Effective mass along ∇y from the ground state's density, in a body-centred orthorhombic lattice with space group Imma

In the infinite continuum, H = −∇² + (∇²√ρ)/√ρ has ground state √ρ, where

ρ = 1 + 0.6 C₁ − 0.2 C₂
C₁ = sin y sin z
C₂ = cos x cos z

The coordinates are the phases of the reciprocal basis vectors, in which ∇² = ∂x² + 0.75∂y² + 1.25∂z². For small k along ∇y the lowest band is φ|k|². Bound φ = m/m*, which is also a mean-field condensate's superfluid fraction at this density.

Bounds are rounded outwards (lower ones down, upper ones up). Percentages come from the printed numbers.

For periodic u, the state √ρ exp(iκ(y + u)) has energy κ²J, where J = ⟨ρ|∇(y + u)|²⟩ is a mean over the cell. The best u is exact to order κ², so φ = min J/0.75. Subdividing the cell proves 0.36 ≤ ρ ≤ 1.64, so φ ≥ 0.36. By Cauchy–Schwarz, any conserved current also gives a lower bound. A uniform one gives φ ≥ 1/⟨1/ρ⟩ ≥ 0.88, and straight streamlines (Leggett) the mean of each line's harmonic mean, φ ≥ 0.90. At fixed y, ρ averages to 1, so no u(y) improves on φ ≤ 1.

Any u has a residual r = ∇·ρ∇(y + u), and correcting it would lower J by exactly ⟨r (−∇·ρ∇)⁻¹ r⟩. Replacing ρ there by its extremes puts the minimum between J − R/0.36 and J − R/1.64, where R = ⟨r (−∇²)⁻¹ r⟩. These four waves are needed, with −∇²f = tf:

wave | t | mean square
f₁ = cos y sin z | 2 | 1/4
f₂ = sin 2y | 3 | 1/2
f₃ = cos x cos y sin 2z | 6.75 | 1/8
f₄ = sin 2y cos 2z | 8 | 1/4

∇y·∇C₁ = 0.75 f₁ and ∇y·∇C₂ = 0. So u = 0 has r = 0.45 f₁ and R = 0.45²×(1/4)/2 ≈ 0.02531, giving 0.906 ≤ φ ≤ 0.980. Next vary u in f₁.

−∇·(C₁∇f₁) = (3/8) f₂ − f₄
−∇·(C₂∇f₁) = (13/8) f₃

With coefficient c₁, J = 0.75 − 0.225 c₁ + 0.5 c₁². Near its minimum, u = 0.23 f₁ has J ≈ 0.72470 and
r = −0.01 f₁ − 0.05175 f₂ + 0.07475 f₃ + 0.138 f₄.
Then R ≈ 0.001157 (51% from f₄, 39% from f₂, 8.9% from f₃ and the rest from f₁), so 0.9619 ≤ φ ≤ 0.9654. The best u has the symmetry of ∇y·∇ρ, and all such waves up to a cutoff give:

symmetrized waves in u | J/0.75 ≤ | φ ≥ | φ ≤ | width/(1 − φ) | time
1 with t ≤ 2 | 0.9663 | 0.9621 | 0.9654 | 9.3% | 1 ms
3 with t ≤ 5.25 | 0.9657 | 0.9630 | 0.9651 | 5.9% | 0.7 ms
8 with t ≤ 8 | 0.96465 | 0.96449 | 0.96461 | 0.34% | 0.7 ms
19 with t ≤ 16 | 0.964608 | 0.964541 | 0.964594 | 0.15% | 0.9 ms
43 with t ≤ 29.25 | 0.9645785 | 0.9645759 | 0.9645779 | 0.0056% | 1 ms
95 with t ≤ 48.25 | 0.96457728 | 0.96457717 | 0.96457726 | 0.00025% | 4 ms

So 1.03672359 ≤ m*/m ≤ 1.03672369. Second order in ρ − 1 gives 1 − 0.02531/0.75, which is provably too high, by about 4.7% of 1 − φ. Along ∇x, φ lies in [0.9953, 0.9954], so that direction is lighter. Along ∇z, φ lies in [0.9342, 0.9343], so that direction is heavier.

Changing the modulation gives:

ρ | second order | certified φ
1 + 0.3 C₁ − 0.1 C₂ | 0.9916 | [0.9914, 0.9915]
1 − 0.2 C₂ | 1 | 1
1 + 0.6 C₁ | 0.9663 | [0.9647, 0.9648]